Cluster expansion of a lattice gas on the half-garnet lattice: how to share the energy among clusters

The infinite half-garnet lattice has sites (3,0,−2), (2,1,0), (−2,3,0), (0,2,1), (1,0,2), (0,−2,3), repeated with periods (4,4,4), (4,−4,4) and (−4,4,4), with metric R² = x² + y² + z². Each site has an occupation n = 0 or 1, and H = Σ V nᵢnⱼ + Σ W nᵢnⱼnₖ − Σ μ nᵢ, counting each pair once, with couplings labelled by symmetry class. W acts on every image of the equilateral triangle (2,1,0), (0,2,1), (1,0,2) (2/3 per site).

class | R² | example | pairs per site
1 | 6 | (2,1,0) to (0,2,1) | 2
2 | 20 | (2,1,0) to (−2,3,0) | 2

Bound the ground-state energy per site, E₀, for (V₁, V₂, W, μ) = (3, 1, −1, 8), (5, 1, −1, 10) and (8, −1, −1, 18).

Lower bounds given as decimals are rounded down. Gaps come from the printed bounds.

With spatial averages θ = ⟨n⟩, P = ⟨nᵢnⱼ⟩ and T = ⟨nᵢnⱼnₖ⟩, the energy per site is E = 2V₁P₁ + 2V₂P₂ + (2/3)WT − μθ. If a cluster's energy ε averages to E over its symmetry images, then E₀ ≥ min ε. Equal shares divide each coefficient by the number of such terms in the cluster. Optimized shares, from a linear program, move weight between terms that are congruent under the lattice's symmetries. Consistent marginals also allow differences of congruent products that are not in H, which average to zero too. Every bound is checked exactly on all states. The clusters need not be nested, and a site's letter also stands for its value.

sites | cluster | terms in θ, P₁, P₂, T | states up to symmetry
5 | a (3,0,−2), b (4,2,−1), c (2,1,0), d (0,2,1), e (1,0,2) | 5, 6, 2, 2 | 14
6 | a (3,0,−2), b (2,1,0), c (−2,3,0), d (0,2,1), e (1,0,2), f (0,−2,3) | 6, 6, 3, 1 | 24
7 | a (3,0,−2), b (4,2,−1), c (2,1,0), d (−2,3,0), e (0,2,1), f (1,0,2), g (−1,4,2) | 7, 9, 4, 3 | 72
9 | a (3,0,−2), b (4,2,−1), c (2,1,0), d (−2,3,0), e (0,2,1), f (1,0,2), g (−1,4,2), k (0,−2,3), l (2,−1,4) | 9, 12, 6, 4 | 104
11 | a (2,−1,−4), b (4,−2,−3), c (3,0,−2), d (4,2,−1), e (2,1,0), f (−2,3,0), g (6,3,0), k (0,2,1), l (1,0,2), m (0,−2,3), o (2,−1,4) | 11, 14, 8, 4 | 1056

The 5-site cluster can be checked by hand. The table below lists its states up to symmetry, with their sums of the terms in θ, P₁, P₂, T, and their energies.
For (3, 1, −1, 8), equal shares for (θ, P₁, P₂, T) are (−8/5, 1, 1, −1/3), which gives ε₁ ≥ −16/5. Adding (4/15)(a + b + d + e) − (16/15)c − (2/3)(ab + de) + (1/3)(ac + bc + cd + ce), which averages to 0, gives ε₁′ ≥ −8/3.
For (5, 1, −1, 10), equal shares are (−2, 5/3, 1, −1/3), which gives ε₂ ≥ −4. Adding (1/3)(a + b + d + e) − (4/3)c, which averages to 0, gives ε₂′ ≥ −10/3.
For (8, −1, −1, 18), equal shares are (−18/5, 8/3, −1, −1/3), which gives ε₃ ≥ −166/15. Adding (1/10)(a + b + d + e) − (2/5)c + (4/3)(ab + de) − (2/3)(ac + bc + cd + ce), which averages to 0, gives ε₃′ ≥ −8.

abcde | sums of its terms | 15ε₁ | 3ε₁′ | 3ε₂ | 3ε₂′ | 15ε₃ | 6ε₃′
00000 | 0, 0, 0, 0 | 0 | 0 | 0 | 0 | 0 | 0
00001 | 1, 0, 0, 0 | −24 | −4 | −6 | −5 | −54 | −21
00011 | 2, 1, 0, 0 | −33 | −7 | −7 | −5 | −68 | −18
00100 | 1, 0, 0, 0 | −24 | −8 | −6 | −10 | −54 | −24
00101 | 2, 1, 0, 0 | −33 | −8 | −7 | −10 | −68 | −33
00111 | 3, 3, 0, 1 | −32 | −8 | −4 | −6 | −47 | −20
01001 | 2, 0, 0, 0 | −48 | −8 | −12 | −10 | −108 | −42
01010 | 2, 0, 1, 0 | −33 | −5 | −9 | −7 | −123 | −48
01011 | 3, 1, 1, 0 | −42 | −8 | −10 | −7 | −137 | −45
01101 | 3, 2, 0, 0 | −42 | −8 | −8 | −10 | −82 | −42
01110 | 3, 2, 1, 0 | −27 | −5 | −5 | −7 | −97 | −48
01111 | 4, 4, 1, 1 | −26 | −5 | −2 | −3 | −76 | −35
11011 | 4, 2, 2, 0 | −36 | −8 | −8 | −4 | −166 | −48
11111 | 5, 6, 2, 2 | −10 | −2 | 4 | 4 | −70 | −28

For (3, 1, −1, 8), take particles only where x + y + z ≡ 3 mod 4 (6-site cell, space group R32). Its moments (θ, P₁, P₂, T) are (1/2, 1/4, 0, 1/4), so E₀ ≤ −8/3. The table gives a lowest state of each cluster under equal shares, and its lower bounds. Gaps, in brackets, are relative to the ordering energy (a uniformly random configuration’s energy minus this one’s), −25/12 + 8/3 = 7/12. Consistent marginals gain nothing over optimized shares on these clusters.

sites | lowest state | equal | optimized
5 | 01001 | −16/5 (91%) | −8/3
6 | 101001 | −4 (229%) | −8/3
7 | 0101010 | −24/7 (131%) | −8/3
9 | 110100111 | −23/6 (200%) | −8/3
11 | 11010110111 | −3.592 (159%) | −8/3

So E₀ = −8/3. On 5 sites equal shares pick 01001, which, averaged over the cluster's symmetries, gives ⟨c⟩ = 0 but ⟨a⟩ = 1/2, although these are congruent.

For (5, 1, −1, 10), take particles only at (2,1,−8), (0,−2,−5), (0,6,−5), (−4,6,−3), (−3,−4,−2), (3,0,−2), (−3,4,−2), (12,2,−1), (−6,1,0), (6,3,0), (14,3,0), (0,−6,1), (0,2,1), (7,−4,2), (1,0,2), (9,0,2), (−2,−3,4), (10,−1,4), (−2,5,4), (2,7,4), (4,−2,5), (−5,0,6), (5,4,6), (−4,2,7), (2,1,8), (0,−2,11), (3,0,14), with periods (8,8,−8), (−8,8,8), (12,−4,12) (72-site cell, space group P1). Its moments are (3/8, 1/24, 5/72, 0), so E₀ ≤ −115/36. Gaps, in brackets, are relative to the ordering energy, −25/12 + 115/36 = 10/9. Consistent marginals gain nothing over optimized shares on these clusters.

sites | lowest state | equal | optimized
5 | 01001 | −4 (73%) | −10/3 (13%)
6 | 101001 | −5 (163%) | −10/3 (13%)
7 | 0101010 | −30/7 (98%) | −10/3 (13%)
9 | 110100111 | −25/6 (88%) | −10/3 (13%)
11 | 01001110010 | −89/22 (77%) | −10/3 (13%)

So −10/3 ≤ E₀ ≤ −115/36.

For (8, −1, −1, 18), take vacancies only where x ≡ 1 mod 2 (6-site cell, space group I4₁22). Its moments are (2/3, 1/3, 2/3, 0), so E₀ ≤ −8. Gaps, in brackets, are relative to the ordering energy, −67/12 + 8 = 29/12. Consistent marginals gain nothing over optimized shares on these clusters.

sites | lowest state | equal | optimized
5 | 11011 | −166/15 (127%) | −8
6 | 101011 | −10 (83%) | −8
7 | 1101011 | −649/63 (95%) | −8
9 | 011100111 | −26/3 (28%) | −8
11 | 11001110011 | −783/77 (90%) | −8

So E₀ = −8. On 5 sites equal shares pick 11011, which gives ⟨ac⟩ = 0 but ⟨ab⟩ = 1.

The linear programs for the two largest clusters took 0.05 s on 9 sites and 0.6 s on 11 sites.